Three-photon Rabi model with a Kerr term: can a converged truncation be trusted?

A doublet (σz = ±1, σ₊ = σ₋† = |↑⟩⟨↓|) couples to an untruncated oscillator a. In units of a's quantum,
H = a†a + 1.5σz + 0.0006a†²a² + 0.02(a³ + a†³)(σ₊ + σ₋).
Among the states that H connects to |1,↓⟩ (one quantum), the lowest level seems to settle when a few are kept. Is that plateau the sector's ground energy?

Bounds are rounded outwards (lower ones down, upper ones up). Gaps and percentages come from the printed numbers, and the percentage for the plateau is rounded up.

a³σ₊ annihilates |1,↓⟩, and a†³σ₊ and a†³σ₋ alternately generate |1,↓⟩, |4,↑⟩, |7,↓⟩, |10,↑⟩, |13,↓⟩, …. In this chain d(n) = ⟨n|H|n⟩ and β(n) = ⟨n−1|H|n⟩², counting sites from 0.
|6j+1,↓⟩: d(2j) = (6j+1) − 1.5 + 0.0006(6j+1)(6j) = 0.0216j² + 6.0036j − 0.5, β(2j) = 0.0004(6j+1)(6j)(6j−1).
|6j+4,↑⟩: d(2j+1) = (6j+4) + 1.5 + 0.0006(6j+4)(6j+3) = 0.0216j² + 6.0252j + 5.5072, β(2j+1) = 0.0004(6j+4)(6j+3)(6j+2).
Thus d = −0.5, 5.5072, 5.5252, 11.554, 11.5936, 17.644, 17.7052, 23.7772, … and β = 0, 0.0096, 0.084, 0.288, 0.6864, 1.344, 2.3256, 3.696, ….

Cut after sites 1, 2, 3, 4, 6 and 8, the chain gives the upper bounds −0.50159765, −0.50160137, −0.50160138, −0.50160138, −0.50160138 and −0.50160138.

Further along, a flat wave of alternating sign has about this energy:
n | (d(n) + d(n+1))/2 | β(n+1) | β(n+2) | mean d minus both √β
2 | 8.5396 | 0.288 | 0.6864 | 7.17
4 | 14.6188 | 1.344 | 2.3256 | 11.9
10 | 33.1156 | 14.3616 | 18.648 | 25.0
20 | 64.8076 | 99.9936 | 114.972 | 44.1
40 | 131.4316 | 744.2976 | 800.1 | 75.9
100 | 357.2236 | 11127.1296 | 11460.924 | 145
200 | 819.9436 | 87702.2496 | 89017.764 | 225
400 | 2069.3836 | 696396.4896 | 701619.444 | 397

For any weight q > 0, a link can lower the energy by at most qψ(n)² + (β/q)ψ(n−1)², by a completed square. So H ≥ diag R, with R(n) = d(n) − q(n) − β(n+1)/q(n+1) and q(0) = 0. The weights q(2j) = 0.0005(6j+1)(6j) and q(2j+1) = 0.0005(6j+4)(6j+3) give
R(2j) = 0.0216j² + 6.0036j − 0.5 − 0.0005(6j+1)(6j) − 0.8(6j+2) = 0.0036j² + 1.2006j − 2.1,
R(2j+1) = 0.0216j² + 6.0252j + 5.5072 − 0.0005(6j+4)(6j+3) − 0.8(6j+5) = 0.0036j² + 1.2042j + 1.5012.
So the lowest energy is E ≥ R(0) = −2.1.

Now keep up to 5 sites exact. Beyond site 4, R(n) ≥ R(6) = 1.5342 ≥ x = −0.50162, so there the pivots of H − x, eliminated inwards by p(n) = d(n) − x − β(n+1)/p(n+1), are at least q(n). From q(5) = 0.12, rounding down:
p(4): 12.09522 − 1.344/0.12 → 0.89522
p(3): 12.05562 − 0.6864/0.89522 → 11.28888
p(2): 6.02682 − 0.288/11.28888 → 6.0013
p(1): 6.00882 − 0.084/6.0013 → 5.99482
p(0): 0.00162 − 0.0096/5.99482 → 0.00001
All are positive, so E ≥ −0.50162. Each row below is a separate certificate, whose pivots keep more digits than the worked ones. With S = d(0) − E ≈ 0.00160:
last site kept | lower (pivots) | upper (chain cut there) | gap/S | time
1 | −0.90 (tail) | −0.50 | 250 | 6 ms
2 | −0.89 | −0.50 | 244 | 6 ms
3 | −0.501601427 | −0.501601385 | 2.6e-5 | 10 ms
4 | −0.5016013867 | −0.5016013857 | 6.3e-7 | 8 ms
(tail): set by the least R further out.

So the plateau is the lowest level, to within 0.0005% of S. The last trial state peaks on site 0, |1,↓⟩, with ⟨a†a⟩ ≈ 1.00 and ⟨σz⟩ ≈ −0.999 (uncertified). The first bound is short by 99900% of S.